Lower bounds from spin-reflection positivity for an acyclic C₁₂H₁₄ non-Kekulé diradical in the Pariser–Parr–Pople model

The molecule is C₁₂H₁₄, with the SMILES [CH2]C([CH2])=C(C=C)C=CC(=C)C=C. Its 12 carbons, numbered in that order, have one π orbital each, and the 11 bonds are 1–2–3, 4–5–6, 7–8–9–10, 11–12, 2–4, 4–7 and 9–11. The Hamiltonian is H = −t Σ hᵢⱼ + U Σ nᵢ↑nᵢ↓ + Σ Vᵢⱼ(nᵢ − 1)(nⱼ − 1), where hᵢⱼ = Σσ (c†ᵢσ cⱼσ + h.c.) hops along a bond. Here t = 2.4 eV and U = 11.26 eV. The geometry is idealized as flat, with bonds of 1.4 Å and 120° angles; 1–2–4–5, 7–4–5–6, 2–4–7–8, 4–7–8–9, 7–8–9–11 and 8–9–11–12 are trans. The last sum has each pair of atoms once. At r Å apart, Vᵢⱼ is Ohno's form U/√(1 + (Ur/14.4)²) rounded to 0.01 eV, which at the shortest distances gives 7.59 eV at 1.40 Å, 5.25 eV at 2.425 Å and 4.68 eV at 2.80 Å.

E(M) is the lowest energy of this finite lattice model with 12 π electrons and Sᶻ = M, that is, with total spin at least M. We certify these energies and the spin gap.

Bounds are rounded outwards (lower ones down, upper ones up), unless marked ≈. Differences and percentages come from the printed numbers, and errors marked < are rounded up.

Atoms 1, 3, 4, 6, 8, 10 and 11 form one sublattice, against five in the other, and we start from half the difference, M = 1. Exchange particles and holes for the down spins, with a sign on one sublattice. A state becomes a 792×792 matrix W, indexed by the occupations a of seven up electrons and b of seven down holes. H acts as L(W) = TW + WT + D∘W, where T is the spinless hopping, ∘ multiplies entries, and D(a, b) = ½Σᵢⱼ Vᵢⱼ(aᵢ − bᵢ)(aⱼ − bⱼ) with Vᵢᵢ = 11.26 eV. Moving one electron from atom 1 to 2 costs D = 11.26 − 7.59 = 3.67 eV. The matrix V has no eigenvalue below 1.78 eV, so the cross term −a·Vb is minus a Gram matrix.

Replacing a Hermitian W by |W| can't raise that term and changes no other, so some lowest state has W₀ ⪰ 0 (Lieb). If W ≻ 0 and L(W) ⪰ eW, then E(1) tr(W₀W) = tr(W₀L(W)) ≥ e tr(W₀W). This matrix form of Barta's bound needs only 792×792 factorizations for 627,264 amplitudes. The Hückel levels are ±5.1663, ±4.4728, ±2.9655, ±2.4000, ±1.4525 and 0 (twice) eV. W = 1 has L(W) = 2T, so the lowest seven give e ≈ 2×(−16.4571) = −32.9142 eV. The best determinant found gives −21.87401 eV and a converged Lanczos vector −23.29737 eV. Errors below are measured from the latter, as shares of the correlation energy between the two, 1.42336 eV.

The matrix exp(−βT) is a projected spin-density-wave state, and multiplying its entries by exp(−gD), a Jastrow factor, keeps it positive (β and g are in 1/eV). With tr W² = 1 and δ = 10⁻⁷ added to the diagonal, the largest e and the Rayleigh quotient bracket E(1) (a dash is below −100):

β | g = 0 | g = 0.02 | g = 0.05 | g = 0.07 | g = 0.1
0.3 | [−32.2, −20.4] | [−25.8, −20.1] | [−25.3, −19.5] | [−25.5, −19.0] | [−26.1, −18.1]
0.5 | [–, −21.7] | [−69, −21.9] | [−26.9, −22.0] | [−24.29, −21.8] | [−24.9, −21.4]
0.7 | [–, −21.6] | [–, −22.1] | [−41, −22.56] | [−26.7, −22.64] | [−24.9, −22.49]
1.5 | [–, −21.1] | [–, −21.9] | [−69, −22.64] | [−49, −22.93] | [−37, −23.07]
3 | [–, −20.9] | [–, −21.7] | [−89, −22.53] | [−79, −22.85] | [−70, −23.04]
10 | [–, −20.9] | [–, −21.7] | [–, −22.52] | [–, −22.84] | [–, −23.03]

The best lower bound here, at β = 0.5 and g = 0.07, errs by 70%, and the best upper bound, at β = 1.5 and g = 0.1, by 16%. The latter state's own lower bound is worse than that of W = 1. Lanczos vectors grown from W = 1 needn't be positive, so δ is tuned for their lower bounds.

steps | least eigenvalue of W | δ | E(1) ≥ | error | E(1) ≤ | error
4 | −0.04 | 0.1 | −27.91 | 324% | −18.391 | 345%
8 | −0.01 | 0.1 | −24.87 | 110% | −22.414 | 62%
12 | −0.02 | 0.1 | −27.97 | 328% | −23.180 | 8.2%
16 | −0.006 | 0.1 | −28.80 | 387% | −23.2883 | 0.64%
24 | −2×10⁻⁴ | 0.003 | −27.29 | 281% | −23.29717 | 0.014%
32 | −2×10⁻⁵ | 10⁻⁴ | −24.98 | 118% | −23.29737 | <0.0008%

After 111 Lanczos steps, W's eigenvalues begin 0.912, 0.209, 0.168, 0.154 and 0.135, and 36 of the 792 are below 10⁻⁷. With δ = 10⁻⁹ it proves −23.29739 ≤ E(1) ≤ −23.29737 eV, in 6.1 s. Other sectors go the same way.

M | size of W | free electrons | E(M) ≥ | E(M) ≤ | E(M) − E(M − 1)
0 | 924 | −32.9142 | −23.2974 | −23.2973 | –
1 | 792 | −32.9142 | −23.2974 | −23.2973 | [−0.0001, 0.0001]
2 | 495 | −30.0092 | −21.0794 | −21.0793 | [2.2179, 2.2181]
3 | 220 | −25.2092 | −17.6388 | −17.6387 | [3.4405, 3.4407]
4 | 66 | −19.2782 | −13.4770 | −13.4769 | [4.1617, 4.1619]
5 | 12 | −10.3326 | −7.0543 | −7.0542 | [6.4226, 6.4228]
6 | 1 | 0.0000 | 0.0000 | 0.0000 | [7.0542, 7.0543]

So E(1) belongs to a triplet, no state lies more than 0.0001 eV below it, and the lowest state of higher spin is 2.2179 to 2.2181 eV above it, against 2.9050 eV for free electrons.